Ising model on the trillium lattice: how to share the energy among clusters

The infinite trillium lattice has sites (2,1,−1), (0,0,0), (−1,2,1), (1,−1,2), repeated with periods (4,0,0), (0,4,0) and (0,0,4), with metric R² = x² + y² + z². Each site has a spin σ = ±1, and H = Σ J σᵢσⱼ − Σ h σᵢ, counting each pair once, with couplings labelled by symmetry class.

class | R² | example | pairs per site
1 | 6 | (2,1,−1) to (0,0,0) | 3
3 | 16 | (0,0,0) to (4,0,0) | 3

Bound the ground-state energy per site, E₀, for (J₁, J₃, h) = (8, 3, 11), (6, 1, 11) and (3, 1, 7).

With spatial averages M = ⟨σ⟩ and C = ⟨σᵢσⱼ⟩, the energy per site is E = 3J₁C₁ + 3J₃C₃ − hM. If a cluster's energy ε averages to E over its symmetry images, then E₀ ≥ min ε. Equal shares divide each coefficient by the number of such terms in the cluster. Optimized shares, from a linear program, move weight between terms that are congruent under the lattice's symmetries. Consistent marginals also allow differences of congruent products that are not in H, which average to zero too. Every bound is checked exactly on all states. The clusters need not be nested, and a site's letter also stands for its value.

sites | cluster | terms in M, C₁, C₃ | states up to symmetry
4 | a (−2,1,−1), b (2,1,−1), c (0,0,0), d (4,0,0) | 4, 3, 2 | 10
7 | a (1,−1,−2), b (−2,1,−1), c (2,1,−1), d (0,0,0), e (−1,−2,1), f (−1,2,1), g (1,−1,2) | 7, 9, 3 | 32
9 | a (−1,2,−3), b (−2,1,−1), c (2,1,−1), d (−4,0,0), e (0,0,0), f (0,4,0), g (−1,−2,1), k (−1,2,1), l (−2,1,3) | 9, 9, 6 | 104
12 | a (4,0,−4), b (3,−2,−3), c (3,2,−3), d (1,−1,−2), e (5,−1,−2), f (1,3,−2), g (0,0,0), k (4,0,0), l (0,4,0), m (−1,2,1), o (3,2,1), p (1,3,2) | 12, 15, 9 | 720

The 7-site cluster can be checked by hand. The table below lists its states up to symmetry, with their sums of the terms in M, C₁, C₃, and their energies.
For (8, 3, 11), equal shares for (M, C₁, C₃) are (−11/7, 8/3, 3), which gives ε₁ ≥ −130/7. Adding −(82/63)(ac + bf + eg) + (41/63)(ad + bd + cd + de + df + dg), which averages to 0, gives ε₁′ ≥ −44/3.
For (6, 1, 11), equal shares are (−11/7, 2, 1), which gives ε₂ ≥ −76/7. Adding (2/63)(ac + bf + eg) − (1/63)(ad + bd + cd + de + df + dg), which averages to 0, gives ε₂′ ≥ −32/3.
For (3, 1, 7), equal shares are (−1, 1, 1), which gives ε₃ ≥ −7. Adding −(2/9)(ac + bf + eg) + (1/9)(ad + bd + cd + de + df + dg), which averages to 0, gives ε₃′ ≥ −19/3.

abcdefg | sums of its terms | 21ε₁ | 63ε₁′ | 7ε₂ | 63ε₂′ | ε₃ | 9ε₃′
+++++++ | 7, 9, 3 | 462 | 1386 | 70 | 630 | 5 | 45
++++++− | 5, 5, 1 | 178 | 616 | 22 | 196 | 1 | 11
+++++−− | 3, 1, −1 | −106 | −154 | −26 | −238 | −3 | −23
++++−+− | 3, 5, −1 | 118 | 190 | 30 | 274 | 1 | 5
++++−−+ | 3, 1, 3 | 146 | 602 | 2 | 14 | 1 | 13
++++−−− | 1, 1, 1 | 86 | 176 | 10 | 92 | 1 | 7
+++−+++ | 5, −3, 3 | −144 | −924 | −76 | −672 | −5 | −57
+++−++− | 3, −3, 1 | −204 | −858 | −68 | −606 | −5 | −51
+++−+−− | 1, −3, −1 | −264 | −792 | −60 | −540 | −5 | −45
+++−−+− | 1, 1, −1 | −40 | −448 | −4 | −28 | −1 | −17
+++−−−+ | 1, −3, 3 | −12 | −36 | −32 | −288 | −1 | −9
+++−−−− | −1, 1, 1 | 152 | 374 | 32 | 290 | 3 | 25
++−++−− | 1, −3, −3 | −390 | −924 | −74 | −672 | −7 | −57
++−+−++ | 3, 1, −1 | −106 | −154 | −26 | −238 | −3 | −23
++−+−+− | 1, 1, −3 | −166 | −580 | −18 | −160 | −3 | −29
++−+−−+ | 1, −3, 1 | −138 | −168 | −46 | −420 | −3 | −21
++−+−−− | −1, −3, −1 | −198 | −594 | −38 | −342 | −3 | −27
++−−+−− | −1, −3, −3 | −324 | −726 | −52 | −474 | −5 | −39
++−−−++ | 1, −3, −1 | −264 | −792 | −60 | −540 | −5 | −45
++−−−+− | −1, 1, −3 | −100 | −382 | 4 | 38 | −1 | −11
++−−−−+ | −1, −3, 1 | −72 | 30 | −24 | −222 | −1 | −3
++−−−−− | −3, 1, −1 | 92 | 440 | 40 | 356 | 3 | 31
+−++−−− | −1, 1, −1 | 26 | −250 | 18 | 170 | 1 | 1
+−+−−−− | −3, 5, −1 | 316 | 784 | 96 | 868 | 7 | 59
+−−+−+− | −1, −3, −1 | −198 | −594 | −38 | −342 | −3 | −27
+−−+−−+ | −1, −3, 3 | 54 | 162 | −10 | −90 | 1 | 9
+−−+−−− | −3, −3, 1 | −6 | −264 | −2 | −12 | 1 | 3
+−−−−+− | −3, 1, −1 | 92 | 440 | 40 | 356 | 3 | 31
+−−−−−+ | −3, 1, 3 | 344 | 1196 | 68 | 608 | 7 | 67
+−−−−−− | −5, 5, 1 | 508 | 1606 | 132 | 1186 | 11 | 101
−−−+−−− | −5, −3, 3 | 186 | 66 | 34 | 318 | 5 | 33
−−−−−−− | −7, 9, 3 | 924 | 2772 | 224 | 2016 | 19 | 171

For (8, 3, 11), take σ = −1 only at (2,1,−5), (1,3,−2), (0,0,0), (0,12,0), (−5,−2,1), (3,2,1), (1,−9,2), (1,−1,2), (−2,1,3), with periods (4,0,4), (0,4,4), (8,8,−8) (24-site cell). Its moments (M, C₁, C₃) are (1/4, −1/6, −1/2), so E₀ ≤ −45/4. The table gives a lowest state of each cluster under equal shares, and its lower bounds. Gaps, in brackets, are relative to the ordering energy (a uniformly random configuration’s energy minus this one’s), 45/4. An entry “same” repeats the bound to its left.

sites | lowest state | equal | optimized | marginals
4 | +−−+ | −17 (51%) | −15 (33%) | same
7 | ++−++−− | −130/7 (65%) | −44/3 (30%) | same
9 | +−++−++−+ | −62/3 (84%) | −44/3 (30%) | −77/6 (14%)
12 | ++−−+++−+−+− | −101/6 (50%) | −44/3 (30%) | −340/27 (12%)

So −340/27 ≤ E₀ ≤ −45/4. On 4 sites equal shares pick +−−+, which, averaged over the cluster's symmetries, gives ⟨bc⟩ = 1 but ⟨ac⟩ = −1, although these are congruent. On 9 sites optimized shares still allow ++−−+++−+, which gives ⟨ae⟩ = 1 but ⟨ac⟩ = −1/3.

For (6, 1, 11), take σ = −1 only at (1,3,−2), (−4,0,0), (0,0,0), (−1,−2,1), (3,2,1), (−1,6,1), (3,6,1), (5,−1,2), (−3,3,2), (1,3,2), (2,−3,3), (−2,1,3), (6,1,3), (0,0,4), (2,1,7), with periods (4,4,4), (4,4,−8), (4,−8,4) (36-site cell). Its moments are (1/6, −1/3, −1/9), so E₀ ≤ −49/6. Gaps, in brackets, are relative to the ordering energy, 49/6.

sites | lowest state | equal | optimized | marginals
4 | ++−− | −15 (84%) | same | same
7 | +++−+++ | −76/7 (33%) | −32/3 (31%) | same
9 | +−++−−++− | −128/9 (74%) | −32/3 (31%) | −53/6 (8.2%)
12 | ++−+−+−+−+−+ | −123/10 (51%) | −32/3 (31%) | −79/9 (7.5%)

So −79/9 ≤ E₀ ≤ −49/6. On 7 sites equal shares pick +++−+++, which gives ⟨ad⟩ = −1 but ⟨ac⟩ = 1.

For (3, 1, 7), take the structure found for (8, 3, 11). Its moments are (1/4, −1/6, −1/2), so E₀ ≤ −19/4. Gaps, in brackets, are relative to the ordering energy, 19/4.

sites | lowest state | equal | optimized | marginals
4 | ++−+ | −13/2 (37%) | −19/3 (33%) | same
7 | ++−++−− | −7 (47%) | −19/3 (33%) | same
9 | +−++−++−+ | −25/3 (75%) | −19/3 (33%) | −31/6 (8.8%)
12 | ++−−+++−+−+− | −13/2 (37%) | −19/3 (33%) | −137/27 (6.8%)

So −137/27 ≤ E₀ ≤ −19/4. On 4 sites equal shares pick ++−+, which gives ⟨b⟩ = 0 but ⟨a⟩ = 1.

The linear programs for the two largest clusters took 0.06 s on 9 sites and 0.2 s on 12 sites.